Weighted clusters for the spin-1/2 Heisenberg model on the triangle-decorated PtS net, J = (1, 1, 1)

Spins 1/2 sit on the infinite PtS net with an extra site joined to both ends of every bond. Its 3D cell has twelve sites (A1, A2, B1, B2, C1 to C8), and B1(0,−1,0) is B1 shifted by (0,−1,0) cells. Each cell's 24 bonds form three symmetry classes:
class 1, J₁ = 1: A1–B1, A1–B1(0,−1,0), A1–B2(0,0,1), A1–B2(0,−1,1), A2–B1, A2–B1(−1,0,0), A2–B2, A2–B2(−1,0,0) (original bonds, making a connected net)
class 2, J₂ = 1: A1–C2(0,−1,1), A1–C4, A1–C6, A1–C7, A2–C1, A2–C3, A2–C5(−1,0,0), A2–C8 (making four-arm stars)
class 3, J₃ = 1: B1–C1, B1–C3(1,0,0), B1–C6(0,1,0), B1–C7, B2–C2, B2–C4(0,0,−1), B2–C5, B2–C8 (making four-arm stars)
H = Σ J Sᵢ·Sⱼ counts each bond once, with ħ = 1. Bound the ground-state energy per site, e.

Bounds are rounded outwards (lower ones down, upper ones up), and a tiny safety margin can shift even round values. Unless stated otherwise, gaps and percentages come from the printed numbers.

Let c₁, c₂, c₃ be the means of ⟨S·S⟩ over each class. Then e = (2/3)c₁ + (2/3)c₂ + (2/3)c₃. Adding angular momenta shows c₁ + c₂ + c₃ ≥ −3/4 on a triangle (A2, B1, C1). Multiplying by 2/3 gives e ≥ −0.5000.

Any state bounds e from above. These repeat a unit along the given cell vectors, perhaps with commuting or disjoint gates on top, so that interval arithmetic can evaluate them on the infinite lattice.
optimized unit | repeated by | e ≤
twelve unentangled spins | (1,0,0) (0,1,0) (0,0,1) | −0.25 + 10⁻⁶
twelve spins with 24 commuting gates exp(−iθSᶻSᶻ), one a bond, in local axes | (1,0,0) (0,1,0) (0,0,1) | −0.3699
one 14-site and one 10-site cluster | (1,0,0) (0,2,0) (0,0,1) | −0.3768
one 14-site and one 10-site cluster joined by five 4-site gates | (1,0,0) (0,2,0) (0,0,1) | −0.3982

For Anderson's cluster bound, spread one cell's total couplings, 8 for c₁, 8 for c₂ and 8 for c₃, over the matching terms in a cluster, to make an operator W. Averaged over its symmetry copies, ⟨W⟩ = 12e in the ground state, so e ≥ λ/12 for its lowest eigenvalue λ. The weights can be tuned, and other terms added with weights that cancel over equivalent places, since neither changes that average. These are six of 50 clusters tried with tuned weights, each the best trade-off of bound and simplicity in its size range, except V, picked as a weaker contrast:
I, A1 with four of its eight neighbours: A1, C2(0,−1,1), B2(0,−1,1), C4, B2(0,0,1)
II, C1 with its two neighbours and five further sites: C1, A2, B1, C8, B2, A2(1,0,0), C3(1,0,0), C3
III, C1 with its two neighbours and eight further sites: C1, A2, B1, C8, B2, A2(1,0,0), C3(1,0,0), C3, B1(−1,0,0), C7, C6(0,1,0)
IV, C1 with its two neighbours and ten further sites: C1, A2, B1, C8, B2, A2(1,0,0), C3(1,0,0), C3, B1(−1,0,0), C5(−1,0,0), B2(−1,0,0), C7, C6(0,1,0)
V, B1 with its eight neighbours and four further sites: B1, C1, C7, C3(1,0,0), C6(0,1,0), A1, A2, A1(0,1,0), A2(1,0,0), C4, C5, C8, C2(0,0,1)
VI, a class-1 square with twelve of its 20 neighbours: A1, B1, A1(0,1,0), B2(0,0,1), C4, C7, C2(0,0,1), C6(0,1,0), C1, C3(1,0,0), C5(0,0,1), C8(0,0,1), A2, A2(1,0,0), A2(0,0,1), A2(1,0,1)

The table has certified lower bounds on e, with the number of free weights in brackets. The gap is from a row's best bound to the best trial state's energy, relative to that energy's magnitude, 0.3982.
cluster | sites | bonds by class | equal weights | tuned weights | added pair terms | added four-site terms | gap | seconds
I | 5 | 2+2+2 | −0.5001 | none free | none free | none free | 26% | <0.1
II | 8 | 4+4+3 | −0.6094 | −0.4926 (8) | −0.4909 (12) | −0.4868 (57) | 22% | 0.4
III | 11 | 5+4+6 | −0.5537 | −0.4521 (11) | −0.4484 (20) | −0.4442 (119) | 12% | 10
IV | 13 | 6+5+7 | −0.5310 | −0.4315 (14) | −0.4285 (37) | not run | 7.6% | 7
V | 13 | 4+8+4 | −0.5506 | −0.4742 (1) | −0.4740 (3) | −0.4690 (13) | 18% | 1
VI | 16 | 8+8+8 | −0.5001 | −0.4650 (3) | −0.4640 (7) | not run | 17% | 11
On IV, tuned weights close 75% of the gap from −0.5310 and added pair terms 2.3%. The 13 sites of IV beat the 16 of VI by 0.0355.

Number the sites of IV from 1 to 13. Each row's terms share its weight evenly.
for | terms | equal weight | mean in a ground state of that W | tuned weight
c₁ | 2–3 | 4/3 | −0.060 | 2.612
c₁ | 2–5 | 4/3 | 0.073 | 1.361
c₁ | 2–9 | 4/3 | 0.083 | 1.384
c₁ | 2–11 | 4/3 | 0.083 | 1.376
c₁ | 3–6 | 4/3 | −0.047 | 1.283
c₁ | 5–6 | 4/3 | −0.343 | −0.016
c₂ | 1–2 | 1.6 | −0.676 | 2.401
c₂ | 2–4 | 1.6 | −0.174 | 1.595
c₂ | 2–8 | 1.6 | −0.096 | 1.616
c₂ | 2–10 | 1.6 | −0.096 | 1.607
c₂ | 6–7 | 1.6 | −0.609 | 0.781
c₃ | 1–3 | 8/7 | 0.034 | 2.333
c₃ | 3–7 | 8/7 | −0.012 | 1.659
c₃ | 3–12, 3–13 | 16/7 | −0.489 | 1.884
c₃ | 4–5 | 8/7 | −0.588 | 0.693
c₃ | 8–9 | 8/7 | −0.736 | 0.719
c₃ | 10–11 | 8/7 | −0.736 | 0.712
Equal weights let c₃ be −0.736 on 10–11 but 0.034 on the equivalent 1–3. Tuning gives these two terms the weights 0.71 and 2.3, and both means become −0.316 in a mixture of the tuned W's lowest states. For total Sᶻ = 1/2, 3/2, 5/2, 7/2, 9/2, W's lowest levels are −5.1775, −5.1775, −5.1775, −5.1758, −5.1326, and no other sector goes below the least of them. With these rounded weights, interval Cholesky factorization proves W ≥ −5.1776, so e ≥ −0.4315.

That optimum still tells apart operators that the lattice makes equivalent. Added terms equalize the sets (a), (b) and (c) in turn, each the best of up to four tried, using seven of the 23 further free weights.
set | added terms | mean just before its turn | weight
(a) | S·S on 1–7 | 0.150 | −0.356
(a) | S·S on 12–13 | 0.250 | 0.356
(b) | S·S on 1–6 | −0.134 | −0.21
(b) | S·S on 2–7 | −0.058 | 0.217
(b) | S·S on 4–6 | −0.144 | −0.007
(c) | S·S on 1–5 | 0.018 | −0.006
(c) | S·S on 3–4 | 0.005 | 0.003
(c) | S·S on 5–7 | 0.027 | 0.029
(c) | S·S on 8–11 | −0.091 | −0.013
(c) | S·S on 9–10 | −0.092 | −0.013
The 17 earlier weights are now 2.899, 1.302, 1.278, 1.28, 1.259, −0.018, 2.494, 1.54, 1.541, 1.543, 0.882, 2.301, 1.736, 1.949, 0.67, 0.671, 0.673. With this rounding, W ≥ −5.1454, so e ≥ −0.4288, a gain of 0.0027. With unrounded weights, the three steps bring 70%, 23% and 7% of the gain. The table's −0.4285 comes from a separate certificate, with all 37 free weights tuned to seven decimals.

The best lower bound is the table's entry for IV with added pair terms, whose certificate isn't printed. So −0.4285 ≤ e ≤ −0.3982, which is 0.1482 to 0.1785 below the unentangled state's −0.25.
uncertified mean | optimum of cluster IV | best trial state | difference × coefficient in e
c₁ | −0.0808 | 0.0669 | 0.0985
c₂ | −0.2525 | −0.3314 | −0.0526
c₃ | −0.3094 | −0.3329 | −0.0157
The last column adds up to 0.0302, which differs from cluster IV's gap of 0.0303 owing to rounding.

Retuning cluster IV, without added terms, at other values of J₂ gives these bounds, beside its uncertified means:
J₂ | e ≥ | c₁ | c₂ | c₃
0.25 | −0.4098 | −0.36 | 0.19 | −0.30
0.5 | −0.3892 | −0.33 | 0.02 | −0.26
0.75 | −0.3983 | −0.23 | −0.12 | −0.28
1.25 | −0.4791 | −0.002 | −0.30 | −0.34
1.5 | −0.5319 | 0.03 | −0.33 | −0.34
2 | −0.6436 | 0.07 | −0.34 | −0.35
Used as a trial state at another J₂, the original ground state has energy e + ((2/3)c₂)(J₂ − 1), which can't be below that row's bound. Since e ≤ −0.3982, J₂ = 2 gives c₂ ≥ (−0.6436 + 0.3982)/(2/3) ≥ −0.369 and J₂ = 0.5 gives c₂ ≤ (−0.3892 + 0.3982)/(−1/3) ≤ −0.027.